BeB⁸⁺ at a bond length of 3, lowest π state: a short moment bootstrap, with its complete proof

An electron moves around two fixed nuclei on the z axis: A, of charge 5, at z = −1.5, and B, of charge 4, at z = 1.5. The boron nucleus is A, not B. The electron's distances are a from A and b from B. E is the lowest level with angular momentum 1 about the z axis. In atomic units, without the constant Coulomb energy between A and B,
  H = −∇²/2 + V, with V = −5/a − 4/b.
A large variational calculation gives a computed E, which guides the searches but is not used in the proofs. The task is to bound E from both sides without a basis set, by a proof that can be checked by hand.

Use the prolate spheroidal coordinates λ = (a + b)/3 and μ = (a − b)/3, and let p = λ² − μ², so that λ ≥ 1, −1 ≤ μ ≤ 1 and V = 2μ/(3p) − 6λ/p. The lowest state is unique and has no nodes beyond those that its symmetry forces, so it is χ times a function of λ and μ, where χ = x + iy. As ∇²χ = 0, ∇²(χf) = χΔf, where Δf = ∇²f + 2∇χ·∇f/χ. Then
  |∇λ|² = 4(λ² − 1)/(9p), |∇μ|² = 4(1 − μ²)/(9p), ∇λ·∇μ = 0, Δλ = 16λ/(9p), Δμ = −16μ/(9p).

Let ψ be the lowest state, ⟨X⟩ the mean of X with weight |ψ|², and g = ∇ ln(ψ/χ). For any function f, ⟨f(H − E)⟩ = 0, which after integrating by parts reads
  ⟨f|g|²/2 + f(V − E) − Δf/4⟩ = 0.
For any vector field Y, integrating by parts gives
  ⟨Y·g + div Y/2⟩ = 0,
where div includes the weight |χ|², so that div(h∇v) = ∇h·∇v + hΔv. Here Y and ∇f must stay bounded near the charges, have no jumps, and grow at most like a power, so that no boundary term is left. The bootstrap keeps a few of these identities, forgets that they come from a wave function, and allows any probability distribution of the configuration and of g that satisfies them. The bound is the lowest energy of any allowed distribution. An identity that this distribution already satisfies can't improve it alone. One that it violates may not either, if other distributions tie with it. To prove a bound, add the identities with multipliers, so that f and Y become sums. Completing the square in g gives
  ⟨f(V − E) − Δf/4 + div Y/2 − |Y|²/(2f)⟩ ≤ 0, provided that f ≥ 0.
So if the function in these brackets is nowhere negative with E₀ in place of E, then (E − E₀)⟨f⟩ ≥ 0, and E ≥ E₀. “Proved” means that this was verified rigorously for all configurations by Bernstein subdivision. Proved bounds are rounded outwards, the window comes from the printed bounds, and its percentage is rounded up. Limits are for ε → 0⁺, and a vanishing probability can still add to a mean that is large there. The distributions are rounded, so they meet even the kept identities only to within about 3% of their terms.

Each round scans a list of 12 simple identities for single additions, taking each f with its matching Y. It also looks for groups, by adding all the identities up to some degree and, if they gain, dropping the least useful in turn. It sets aside additions that gain too little, are numerically doubtful, or would bring more than 6 new identities or 12 in all. Of the rest it keeps the one with the largest estimate of ln(old gap/new gap)/(n + 1), even if another has a better bound. Here n is the number of identities added, and the gap is to the computed E. Any other additions shown are picked afterwards, and only if their bounds are worse and don't nearly tie. The tests on the distributions also come afterwards, and play no part in the choice.

Start with (1) and (2):
  (1) f = 1: ⟨|g|²⟩/2 + 2⟨μ/p⟩/3 − 6⟨λ/p⟩ − E = 0.
  (2) Y = ∇λ: ⟨∇λ·g⟩ + 8⟨λ/p⟩/9 = 0.
With f = 1 and Y = 7.5∇λ, E ≥ −12.5 is proved.
The allowed distribution with the lowest energy is about this one (computed), which no wave function has:
  probability 1 at λ = 1/ε + 1, μ = 0 (far away, in the midplane), with g = −7.5∇λ
  probability 7.5ε at λ = 1, μ = ε − 1 (at A), with g = −7.5∇λ

Round 1. Some of the candidate identities, tested on this distribution with E = −12.5:
  (3) f = λ: ⟨λ|g|²⟩/2 − 4⟨λ/p⟩/9 − 6⟨λ²/p⟩ + 2⟨λμ/p⟩/3 − E⟨λ⟩ = 0.
    Here the left side tends to +∞.
  (4) Y = λ∇λ: ⟨λ∇λ·g⟩ + 10⟨λ²/p⟩/9 − 2⟨1/p⟩/9 = 0.
    Here the left side tends to −∞.
  (5) Y = μ∇μ: ⟨μ∇μ·g⟩ + 2⟨1/p⟩/9 − 10⟨μ²/p⟩/9 = 0.
    Here the left side is 0 + 0.83 − 4.17 ≈ −3.34.
  (6) f = μ: ⟨μ|g|²⟩/2 + 4⟨μ/p⟩/9 − 6⟨λμ/p⟩ + 2⟨μ²/p⟩/3 − E⟨μ⟩ = 0.
    Here the left side is 0 − 1.7 + 22.5 + 2.5 + 0 ≈ 23.3.
  (7) Y = μ∇λ: ⟨μ∇λ·g⟩ + 8⟨λμ/p⟩/9 = 0.
    Here the left side is 0 − 3.33 ≈ −3.33.
  (8) Y = ∇μ: ⟨∇μ·g⟩ − 8⟨μ/p⟩/9 = 0.
    Here the left side is 0 + 3.33 ≈ 3.33.
Adding identities to those kept so far would give (computed):
  (3) and (4): E ≥ −12.2
  (5): E ≥ −4.8
  (6) and (7): E ≥ −11.8
  (8): E ≥ −10.1
Keep (5). The optimum is near f = 1 and Y = 4.2∇λ − 4.09μ∇μ.
The search goes on, and adds identities in two more rounds. A short proof is then sought for each round in turn, from the last back, and this is the latest round that gives one. The best bound proved along the way, by Bernstein subdivision, is E ≥ −4.502, with f = 1 − 0.6μ + 0.18μ² and Y = (4 − 2.4μ + 0.7μ²)∇λ + (1.89 − 4.03μ)∇μ.

For a short proof, settle for E₀ = −4.85. Try larger and larger scales for the multipliers, rounding them to whole numbers one at a time and optimizing the rest again. The shortest proof found has f = 4 and Y = 17∇λ − 16μ∇μ. Then
  Δf = 0
  div Y = −16(4 − 17λ − 20μ²)/(9p)
  |Y|² = 1156(λ² − 1)/(9p) + 1024μ²(1 − μ²)/(9p)
  U = f(V − E₀) − Δf/4 + div Y/2 = (873p − 40(4 + 10λ − 3μ − 20μ²))/(45p)
No term of f is negative, so it remains to show that 2fU ≥ |Y|². Multiply by D = 45(λ² − μ²), which is positive:
  2DU = −320 − 800λ + 240μ + 1746λ² − 146μ²
  D|Y|² = −5780 + 5780λ² + 5120μ² − 5120μ⁴
  N = D(2fU − |Y|²) = 4500 − 3200λ + 960μ + 1204λ² − 5704μ² + 5120μ⁴
N/(Df²) is lowest near λ = 1.4, μ = −0.78, so try simple squares, including some that are small there, along with factors that can't be negative in any configuration, and choose among them by linear programming:
  N = 614(3 − 5μ²)²/3 + 400(4 − 3λ)²/3 + 88(1 + μ) + 436(1 + μ)² + 2/3 + 4λ² + 10μ⁴/3
In the final forms, every term is a product of squares and of factors that are nonnegative in the allowed ranges, so N ≥ 0 everywhere, and E ≥ −4.85.

For an upper bound, try ψ = χP exp(−S), with S = αλ and P a polynomial. With the parameters optimized (computed), a constant polynomial gives −3.750. Add up to three more terms, one at a time, for as long as each closes at least 5% of the gap to the computed E and leaves the working short.
For the first of them, 10 candidates are tried. The best, and a few of those that do clearly worse, would give:
  λ²: −3.751
  μ²: −4.061
  μ: −3.951
  λ³: −3.751
  λ²μ²: −4.046
Keep μ².
The other nine are tried for the next term, and are listed in the same way:
  μ: −4.269
  λ²μ²: −4.061
  μ³: −4.347
Keep μ³.
The other eight are tried for the next term, and are listed in the same way:
  λμ: −4.391
  μ⁴: −4.401
  λμ²: −4.347
  λ: −4.347
  λ³: −4.347
Keep μ⁴.

Take S = 4λ and P = 1 + 3μ² − 9μ³ + 6μ⁴. By the variational principle E ≤ ⟨WP² + |∇P|²/2⟩/⟨P²⟩, where ⟨X⟩ is now the mean of X with weight |χ|² exp(−2S). Here
  W = V + ΔS/2 − |∇S|²/2 = 2(16 − 11λ + 3μ − 16λ²)/(9p)
  P² = 1 + 6μ² − 18μ³ + 21μ⁴ − 54μ⁵ + 117μ⁶ − 108μ⁷ + 36μ⁸
  |∇P|²/2 = 2(4μ² − 36μ³ + 109μ⁴ − 108μ⁵ − 49μ⁶ + 144μ⁷ − 64μ⁸)/p
The volume element times |χ|² is proportional to (1 − μ²)(λ² − 1)(λ² − μ²), with μ from −1 to 1 and λ from 1 to ∞. Every integrand is then a polynomial times exp(−kλ), and the integrals Aₙ of λⁿ exp(−kλ) obey Aₙ = A₀ + nAₙ₋₁/k.
With the exact means, ⟨P²⟩ ≈ 7.9510 and ⟨WP² + |∇P|²/2⟩ ≈ −34.976, which proves E ≤ −4.398.

Together, −4.85 ≤ E ≤ −4.398, a window of 0.452. The continuum for this symmetry starts at 0, so the state is bound, and the window is at most 11% of its binding energy.